Freezing one spin at a time: a lower bound for a 14-site piece of the square lattice in the attractive Hubbard model

The sites, with one orbital each, lie on a square grid:

     1   2
 3   4   5   6   7
 8   9  10  11  12
    13  14

The 19 nearest-neighbour bonds are 1–2, 3–4–5–6–7, 8–9–10–11–12, 13–14, 1–4, 2–5, 3–8, 4–9, 5–10, 6–11, 7–12, 9–13 and 10–14. The Hamiltonian is H = −t Σ hᵢⱼ + U Σ nᵢ↑nᵢ↓, where hᵢⱼ = Σσ (c†ᵢσ cⱼσ + h.c.) hops along a bond. Here t = 1 and U = −4, so energies are in units of t.

We bound E₀, the lowest energy of this finite lattice model with 12 electrons, from below using only 14×14 matrices.

Bounds are rounded outwards (lower ones down, upper ones up), unless marked “about”. Gaps and percentages come from the printed numbers.

The one-electron levels are ±3.053, ±2.112, ±1.742, ±1.305, ±0.608, ±0.337 and 0 (twice), so 12 free electrons close a shell below a gap of 0.337. Minimizing the one-body part and the interaction separately gives about −42.31. From above, the best determinant found gives −31.371 and a matrix-product state of bond dimension 200 gives E₀ ≤ −32.924, a correlation energy of 1.553.

Every multiplet has a state with six electrons of each spin. Write H = H↑ + H↓, where H↑ has the up spins' one-body terms and half of the interaction. The down electrons don't move in H↑ (a Falicov–Kimball model), so its minimum is found by freezing them on six sites, lowering those by 2, and filling the lowest six levels. H↓ has the same minimum. There are 3,003 patterns, in 1,519 symmetry classes, and all were bounded in interval arithmetic in 0.06 s. These are the lowest eight and the highest two. A bond is cut if just one of its ends holds a frozen electron.

frozen on | equivalent patterns | bonds cut | moving electrons there | energy ≥
{1, 3, 5, 7, 9, 11} | 2 | 17 | 4.80 | −17.0556
{2, 4, 6, 10, 12, 13} | 2 | 17 | 4.81 | −17.0493
{2, 4, 7, 8, 10, 13} | 2 | 16 | 4.75 | −17.0485
{2, 4, 6, 8, 10, 12} | 2 | 17 | 4.84 | −17.0308
{2, 4, 6, 8, 10, 13} | 2 | 17 | 4.83 | −17.0285
{1, 5, 7, 8, 11, 13} | 2 | 15 | 4.70 | −17.0059
{1, 3, 5, 7, 11, 13} | 2 | 15 | 4.69 | −17.0009
{2, 4, 8, 10, 12, 13} | 2 | 16 | 4.77 | −16.9871
{1, 2, 3, 8, 13, 14} | 1 | 6 | 4.20 | −15.7243
{1, 2, 3, 7, 8, 12} | 2 | 6 | 4.12 | −15.7195

With {1, 3, 5, 7, 9, 11} frozen, the filled levels are −4.164, −3.336, −2.872, −2.491, −2.139 and −2.054, and the next is −0.891. No pattern cuts more than its 17 bonds. Before rounding, the filled levels add up to the table's first energy, so E₀ ≥ 2×(−17.0556) = −34.1112. That closes 87% of the distance from −42.31 to the upper bound and leaves 76% of the correlation energy.

Nothing yet makes the frozen and the moving electrons share one density, as the two spins do at Sᶻ = 0 in any multiplet. Adding Σ wᵢ(nᵢ↑ − nᵢ↓) to H↑ and subtracting it from H↓ leaves H unchanged, and keeps the halves mirror images. A moving electron now pays wᵢ and a frozen one −wᵢ. The table gives mean densities per spin and site for the pattern above, each rounded on its own, and tuned values of w, with w₁ = 0.

equivalent sites | frozen | moving | trial state | w
1, 13 | 1/2 | 0.49 | 0.50 | 0
2, 14 | 0 | 0.10 | 0.34 | 0.13
3, 8 | 1/2 | 0.48 | 0.40 | 0.11
4, 9 | 1/2 | 0.45 | 0.37 | −0.03
5, 10 | 1/2 | 0.50 | 0.49 | −0.07
6, 11 | 1/2 | 0.49 | 0.44 | 0.06
7, 12 | 1/2 | 0.50 | 0.45 | 0.03

lowest patterns now | bonds cut | filled levels' sum ≥ | Σw over the pattern | energy ≥
{2, 4, 6, 8, 10, 12} | 17 | −16.8051 | 0.23 | −17.0351
{2, 3, 6, 10, 12, 13} | 15 | −16.7747 | 0.26 | −17.0347
{2, 4, 6, 10, 12, 13} | 17 | −16.9147 | 0.12 | −17.0347
{2, 4, 7, 8, 10, 13} | 16 | −16.8646 | 0.17 | −17.0346
{1, 3, 5, 7, 9, 11} | 17 | −16.9338 | 0.1 | −17.0338
{2, 4, 6, 8, 10, 13} | 17 | −16.8337 | 0.2 | −17.0337

So E₀ ≥ 2×(−17.0351) = −34.0702, and the gap shrinks by 3%, to 74% of the correlation energy. For other U and electron numbers N the same steps give:

U | N | a lowest pattern at w = 0 | bonds cut | E₀ ≥ | with tuned w | E₀ ≤ (determinant)
0.5 | 12 | {2, 3, 4, 8, 9, 14} | 8 | −17.332 | −17.090 | −16.981
2 | 12 | {2, 3, 4, 7, 9, 14} | 12 | −14.749 | −14.508 | −13.087
4 | 12 | {1, 2, 3, 7, 11, 14} | 11 | −12.608 | −12.368 | −9.714
8 | 12 | {1, 2, 3, 7, 11, 14} | 11 | −10.604 | −10.137 | −6.702
16 | 12 | {1, 2, 3, 8, 13, 14} | 6 | −9.550 | −8.830 | −5.404
−4 | 6 | {4, 6, 10} | 11 | −19.427 | −19.083 | −17.289
−4 | 8 | {2, 4, 6, 10} | 13 | −24.486 | −24.340 | −22.015
−4 | 10 | {2, 4, 7, 10, 13} | 14 | −29.333 | −29.257 | −26.697
−4 | 14 | {2, 4, 6, 8, 10, 12, 13} | 19 | −38.855 | −38.855 | −36.028
−4 | 16 | {1, 2, 3, 5, 7, 9, 11, 14} | 17 | −42.112 | −42.071 | −39.371
−4 | 18 | {2, 3, 4, 6, 7, 8, 10, 11, 13} | 14 | −45.333 | −45.257 | −42.697